9 repelling beads joined by 11 springs

Classical beads a to i move in three dimensions. Each of the springs ab, ad, bc, bi, cd, ce, ef, eh, fg, fi, gh has the energy r²/2, and each of the 36 pairs of beads adds 1/r², r being their distance. Springs can cross. Enclose the lowest energy E₀.

Bounds are rounded outwards (lower ones down, upper ones up), the best c down, and energies in other dimensions up. Gaps come from the printed bounds.

For any w > 0, 1/r² ≥ m(w) − wr²/2 with m = √(2w), and equality at w = 2/r⁴. Giving each pair a weight w leaves Σ m(w) plus a quadratic form in the positions, with the matrix Ω = L − L(w), where L is the springs' graph Laplacian and L(w) that of the weights. So Ω ⪰ 0 proves E₀ ≥ Σ m(w).

Equal weights. The degrees are 2, 3, 3, 2, 3, 3, 2, 2, 2, and det(λ − L) = λ(λ − 2)(λ − 3)²(λ² − 6λ + 6)(λ³ − 8λ² + 16λ − 6). Its lowest nonzero root, 0.4859, must cover the eigenvalue 9w of L(w), so w = 0.05398 (rounded down) and E₀ ≥ 11.82.

Paths. There are 11, 13, 9, 3 pairs at graph distances D = 1, 2, 3, 4. Try w = c/D⁴. By Cauchy–Schwarz a pair's r² is at most D times the sum of r² along a shortest path, so it loads each spring there by c/D³, shared equally among such paths. The loads, divided by c, are
ce: 1 + 4/8 + 5/27 + 2/64 = 1.7164
bi fi: 1 + 3/8 + 3/27 + 1/64 = 1.5017
bc ef: 1 + 3/8 + 2/27 + (1/2)/64 = 1.4569
cd eh: 1 + 2/8 + 3/27 + (3/2)/64 = 1.3845
ab fg: 1 + 2/8 + 2/27 + (3/2)/64 = 1.3475
ad gh: 1 + 1/8 + 1/27 + (1/2)/64 = 1.1698
Loads up to 1 keep Ω ⪰ 0, so c ≈ 0.5826. The unrounded c gives m ≈ 1.0794, 0.2699, 0.1199, 0.0675 and E₀ ≥ 16.66. Testing Ω directly allows c = 0.7114, for 18.41.

Free weights. E is convex in the Gram matrix of the beads, so its minimum in 8 dimensions is easy to find, and its unrounded distances give the best w, here rounded down.
pairs | D | r | w | m
ab fg | 1 | 1.317 | 0.663 | 1.1515
ad gh | 1 | 1.262 | 0.789 | 1.2562
bc ef | 1 | 1.367 | 0.573 | 1.0705
bi fi | 1 | 1.356 | 0.591 | 1.0872
cd eh | 1 | 1.330 | 0.64 | 1.1314
ce | 1 | 1.430 | 0.477 | 0.9767
ac eg | 2 | 1.887 | 0.157 | 0.5604
ai gi | 2 | 2.657 | 0.0401 | 0.2832
bd fh | 2 | 1.842 | 0.173 | 0.5882
be cf | 2 | 2.272 | 0.075 | 0.3873
bf | 2 | 2.304 | 0.0709 | 0.3766
ch de | 2 | 2.737 | 0.0356 | 0.2668
ci ei | 2 | 2.134 | 0.0965 | 0.4393
ae cg | 3 | 3.227 | 0.0184 | 0.1918
af bg | 3 | 3.574 | 0.0122 | 0.1562
bh df | 3 | 3.551 | 0.0125 | 0.1581
dh | 3 | 4.001 | 0.0078 | 0.1249
di hi | 3 | 3.086 | 0.022 | 0.2098
ag | 4 | 4.790 | 0.00379 | 0.0871
ah dg | 4 | 4.556 | 0.00464 | 0.0963
Ω has the diagonal 0.312, 0.829, 0.928, 0.315, 0.928, 0.829, 0.312, 0.315, 0.501, and exact elimination finds only the positive pivots 0.312, 0.465, 0.706, 0.05, 0.235, 0.561, 0.01, 0.001. So E₀ ≥ 19.633. Weights of 14 digits (<0.01 s) give 19.648358, and with the best of 150 descents in 3D,
19.648358 ≤ E₀ ≤ 19.648359.

Relative to the upper bound, the gap is 40% with equal weights, 15% with paths, 6.3% with the best c and under 0.0001% with free weights. The relaxed optimum spans 2 dimensions (numerically), with Σx² = 23.2, 5.57 along its principal axes. In a ground state the form ½ Σ Ω_ij x_i·x_j of the 14-digit weights can't exceed their gap, 1×10⁻⁶. Past its lowest 3, the eigenvalues of that Ω exceed 0.20, so the squared distances from a plane sum to at most 1×10⁻⁵. In 1D the best found is 36.227.